An expectation value from energy bounds for a cosine potential between two walls

(a) A particle on 0 < θ < π, with ψ = 0 at both ends, has H = −d²/dθ² + V with V = cos θ + cos 2θ (ħ²/2m = 1). E₀ is its lowest energy. Enclose ⟨cos θ⟩₀, the average in the eigenstate of energy E₀.
(b) As in (a), with V = 2 cos θ + cos 2θ.

Bounds are rounded outwards (lower ones down, upper ones up). Gaps and percentages come from the rounded numbers as printed.

(a) Writing ψ = f(θ) sin θ turns H into −∇² + V on f, where ∇²f = f″ + 2f′ cot θ, with weight sin²θ, and V gains the constant 1. With c = cos θ ∈ [−1, 1] and the constant 1 included, V = 2c² + c.

If H + λO ≥ e, then E₀ + λ⟨O⟩₀ ≥ e. With an upper bound on E₀, each sign of λ bounds ⟨O⟩₀ from one side. Here O = c. Take f = 1 − c/4 − c²/6, so that f′ = (c/3 + 1/4) sin θ. Averaging over the normalized measure, ⟨cⁿ⁺²⟩/⟨cⁿ⟩ = (n + 1)/(n + 4) and odd moments vanish, so ⟨c²⟩ = 1/4, ⟨c⁴⟩ = 1/8 and ⟨c⁶⟩ = 5/64. Then
  norm = ⟨c⁴/36 + c³/12 − 13c²/48 − c/2 + 1⟩ = 1/288 − 13/192 + 1 = 539/576
  kinetic = ⟨−c⁴/9 − c³/6 + 7c²/144 + c/6 + 1/16⟩ = −1/72 + 7/576 + 1/16 = 35/576
  potential = ⟨c⁶/18 + 7c⁵/36 − 11c⁴/24 − 61c³/48 + 3c²/2 + c⟩ = 5/1152 − 11/192 + 3/8 = 371/1152
and E₀ ≤ (35/576 + 371/1152)/(539/576) = 9/22 < 0.410.

For real W(θ), integrating ‖f′ + Wf‖² by parts gives H = A†A + U, with A = d/dθ + W and U = V + div W − W², where div W = W′ + 2W cot θ. As A†A ≥ 0, H ≥ inf U, and a number lies under U if the difference can be written with no negative term.

With λ = 1/2, V becomes 2c² + 3c/2. For W = (−7c/15 − 2/5) sin θ,
  div W = −28c²/15 − 6c/5 + 7/15 and W² = −49c⁴/225 − 28c³/75 + 13c²/225 + 28c/75 + 4/25
  U = 49c⁴/225 + 28c³/75 + 17c²/225 − 11c/150 + 23/75
  U − 59/200 = (49/225)(c² + 6c/7 − 1/5)² + (1/375)(c + 1/4)² + 251/90000 ≥ 0
so H + (1/2)O ≥ 59/200 = 0.295. Hence ⟨O⟩₀ ≥ (59/200 − 9/22)/(1/2) = −251/1100 > −0.229.

With λ = −1/2, V becomes 2c² + c/2. For W = (−7c/15 − 2/15) sin θ,
  div W = −28c²/15 − 2c/5 + 7/15 and W² = −49c⁴/225 − 28c³/225 + c²/5 + 28c/225 + 4/225
  U = 49c⁴/225 + 28c³/225 − c²/15 − 11c/450 + 101/225
  U − 11/25 = (49/225)(c² + 2c/7 − 1/5)² + (1/375)(c + 1/12)² + 43/270000 ≥ 0
so H − (1/2)O ≥ 11/25 = 0.44. Hence ⟨O⟩₀ ≤ (11/25 − 9/22)/(−1/2) = −17/275 < −0.061.

So −0.229 ≤ ⟨cos θ⟩₀ ≤ −0.061, a gap of 36% of the observable's standard deviation (0.463). Numerically (uncertified) ⟨cos θ⟩₀ ≈ −0.1240. On the same scale the lower bound misses it by 23%, and the upper by 14%.

(b) With c = cos θ ∈ [−1, 1] and the constant 1 included, V = 2c² + 2c.

Take f = 1 − c/2 − c²/8, so that f′ = (c/4 + 1/2) sin θ. Averaging over the normalized measure, ⟨cⁿ⁺²⟩/⟨cⁿ⟩ = (n + 1)/(n + 4) and odd moments vanish, so ⟨c²⟩ = 1/4, ⟨c⁴⟩ = 1/8 and ⟨c⁶⟩ = 5/64. Then
  norm = ⟨c⁴/64 + c³/8 − c + 1⟩ = 1/512 + 1 = 513/512
  kinetic = ⟨−c⁴/16 − c³/4 − 3c²/16 + c/4 + 1/4⟩ = −1/128 − 3/64 + 1/4 = 25/128
  potential = ⟨c⁶/32 + 9c⁵/32 + c⁴/4 − 2c³ + 2c⟩ = 5/2048 + 1/32 = 69/2048
and E₀ ≤ (25/128 + 69/2048)/(513/512) = 469/2052 < 0.2286. That decimal is used below.

With λ = 1/2, V becomes 2c² + 5c/2. For W = (−23c/50 − 16/25) sin θ,
  div W = −46c²/25 − 48c/25 + 23/50 and W² = −529c⁴/2500 − 368c³/625 − 99c²/500 + 368c/625 + 256/625
  U = 529c⁴/2500 + 368c³/625 + 179c²/500 − 11c/1250 + 63/1250
  U − 1/25 = (c + 1)[(72/8125)(c − 13/12)² + c²(529c/2500 + 11971/32500)] ≥ 0
so H + (1/2)O ≥ 1/25 = 0.04. Hence ⟨O⟩₀ ≥ (1/25 − 0.2286)/(1/2) = −943/2500 > −0.378.

With λ = −1/2, V becomes 2c² + 3c/2. For W = (−7c/15 − 2/5) sin θ,
  div W = −28c²/15 − 6c/5 + 7/15 and W² = −49c⁴/225 − 28c³/75 + 13c²/225 + 28c/75 + 4/25
  U = 49c⁴/225 + 28c³/75 + 17c²/225 − 11c/150 + 23/75
  U − 59/200 = (49/225)(c² + 6c/7 − 1/5)² + (1/375)(c + 1/4)² + 251/90000 ≥ 0
so H − (1/2)O ≥ 59/200 = 0.295. Hence ⟨O⟩₀ ≤ (59/200 − 0.2286)/(−1/2) = −83/625 < −0.132.

So −0.378 ≤ ⟨cos θ⟩₀ ≤ −0.132, a gap of 56% of the observable's standard deviation (0.442). Numerically (uncertified) ⟨cos θ⟩₀ ≈ −0.2356. On the same scale the lower bound misses it by 32%, and the upper by 23%.